⁷¹Ge in the p3/2–f5/2–p1/2 shell model with a surface delta force

⁷¹Ge is modelled as four protons and eleven neutrons outside an inert ⁵⁶Ni core, in the finite basis of the orbits 1p3/2, 0f5/2 and 1p1/2 at ε = 0, 0.8 and 1.1 MeV. They interact only through the surface delta force −4πA δ(Ω₁₂), with all radial integrals set to 1 and A = 0.4 MeV for pairs of isospin 0 and 0.25 MeV for isospin 1. Bound the ground-state energy E, the lowest of 822 levels.

Bounds are rounded outwards (lower ones down, upper ones up). Gaps come from the printed numbers, and each set of other percentages is rounded to sum to 100%, counting any unlisted rest.

Diagonal elements of the interaction V, in MeV:
p3/2–p3/2, J = 0…3: −0.50, −0.48, −0.10, −0.48
p3/2–f5/2, J = 1…4: −1.44, −0.57, −0.30, −0.57 (T = 0) and 0, −0.09, 0, −0.29 (T = 1)
p3/2–p1/2, J = 1, 2: −0.80, −0.48 (T = 0) and 0, −0.20 (T = 1)
f5/2–f5/2, J = 0…5: −0.75, −0.65, −0.17, −0.37, −0.07, −0.57
f5/2–p1/2, J = 2, 3: −0.32, −0.80 (T = 0) and −0.30, 0 (T = 1)
p1/2–p1/2, J = 0, 1: −0.25, −0.40
Between J = 0 pairs in p3/2, f5/2, p1/2, V ≈ [−0.50, −0.61, −0.35; −0.61, −0.75, −0.43; −0.35, −0.43, −0.25].

Average over all determinants of protons (p3/2)⁴, neutrons (p3/2)⁴ (f5/2)⁶ (p1/2)¹. Pair counts times means of the unrounded V, isospin 0 then 1, are 10·(−0.4800) + 18·(−0.1667) for p3/2–p3/2, 12·(−0.6000) + 36·(−0.1250) for p3/2–f5/2, 2·(−0.6000) + 6·(−0.1250) for p3/2–p1/2, 15·(−0.1500) for f5/2–f5/2 and 6·(−0.1250) for f5/2–p1/2. With Σε = 5.9, this centroid, which E can't exceed, is about −18.55.

H is the sum over 105 pairs of V + (ε₁ + ε₂)/14, whose lowest eigenvalues, with their (J, T), are at least −2.318 (1, 0), −1.420 (0, 1), −1.313 (1, 0), −1.290 (2, 0) and −1.255 (3, 0). So E ≥ 105·(−2.318) ≥ −243.39. By Sasaki's bound one pair state holds at most (15 − 1)/2 = 7 pairs, so filling the multiplets gives E ≥ 21·(−2.318) + 21·(−1.420) + 21·(−1.313) + 35·(−1.290) + 7·(−1.255) ≥ −160.01.

Minimizing ⟨H⟩ over two-body density matrices that obey necessary conditions gives a lower bound. Coupled to good angular momentum, the matrix has 63 entries, with ⟨T²⟩ ≥ 63/4. D, Q and G require ⟨O†O⟩ ≥ 0 for O = aa, a†a† and a†a, and T1 and T2 require ⟨O†O + OO†⟩ ≥ 0 for a†a†a† and a†a†a, in blocks labelled by the rank and isospin of O. Where a row's optimum clearly violates a block not yet imposed, one is named. The last row gives up isospin averaging, to fix exactly Z = 4 valence protons.
conditions | blocks, largest size | E ≥ | gap | violated eigenvalue | time
D | 10, 5 | −170.58 | 13354% | G(1, 0): −8.4 | 50 ms
DQ | 20, 5 | −67.10 | 4196% | G(2, 0): −2.8 | 70 ms
DG | 22, 8 | −28.82 | 809% | Q(3, 0): −0.25 | 0.1 s
DQG | 32, 8 | −25.29 | 496% | T2(5/2, 1/2): −0.22 | 0.1 s
+T1 | 45, 22 | −25.24 | 492% | T2(5/2, 1/2): −0.21 | 0.2 s
+T2 | 60, 66 | −22.18 | 221% | – | 1 s
+sharp Z | 64, 130 | −19.80 | 11% | – | 27 s
From above, Hartree–Fock (0.3 s) gives −18.64 and diagonalization (822 states, 0.1 s) gives −19.68. So −19.80 ≤ E ≤ −19.68 MeV, with the lower bound from the +sharp Z row, whose own certificate isn't printed. Gaps to that upper bound are shares of 1.13 MeV, the trial state's gain below the centroid.

In the trial state, the DQG certificate's squares make up its gap of 5.61 MeV (Q 74%, G 26%). Of its 12 G blocks, these matter most. Listed, from unrounded values, are the lowest eigenvalue at the DQ optimum, the MeV lost if the block is dropped, its squares' value in the trial state, and the main transitions in its leading square.
block | eigenvalue | loss | value | transitions
(1, 0) | −2.64 | 3.9 | 0.26 | 51% f5/2→p3/2, 20% f5/2→f5/2, 12% p3/2→f5/2
(3, 0) | −2.60 | 2.5 | 0.38 | 57% f5/2→p3/2, 25% f5/2→f5/2, 13% p3/2→p3/2
(2, 0) | −2.82 | 1.6 | 0.55 | 48% f5/2→p3/2, 19% p1/2→f5/2, 16% p1/2→p3/2
(4, 0) | −1.97 | 0.059 | 0.18 | 81% f5/2→f5/2, 10% f5/2→p3/2, 9% p3/2→f5/2

The orbits' occupations (uncertified), and the number of pairs in the fullest J = 0 isotriplet, with I the total spin:
optimum | p3/2 | f5/2 | p1/2 | pairs | ⟨I²⟩
DQ | 5.49 | 7.26 | 2.24 | 32.21 | −356.2
DQG | 5.11 | 7.46 | 2.43 | 1.12 | 0.1
+T1 | 5.14 | 7.48 | 2.38 | 1.14 | 0.03
+T2 | 5.74 | 7.35 | 1.91 | 2.02 | 0.4
Hartree–Fock | 7.66 | 5.70 | 1.64 | 2.76 | 5.7
diagonalization | 6.77 | 6.68 | 1.55 | 2.76 | 0.8
The +T2 optimum is still no state, as an odd number of nucleons has ⟨I²⟩ ≥ 3/4.

With ⟨H⟩ ≤ −19.68 added, the last rung proves that the lowest state has, on average, 6.08 to 7.32 nucleons in p3/2, 5.98 to 7.31 in f5/2 and 1.25 to 2.22 in p1/2. So p3/2 holds at least 0.68 fewer than the 8 of simple filling.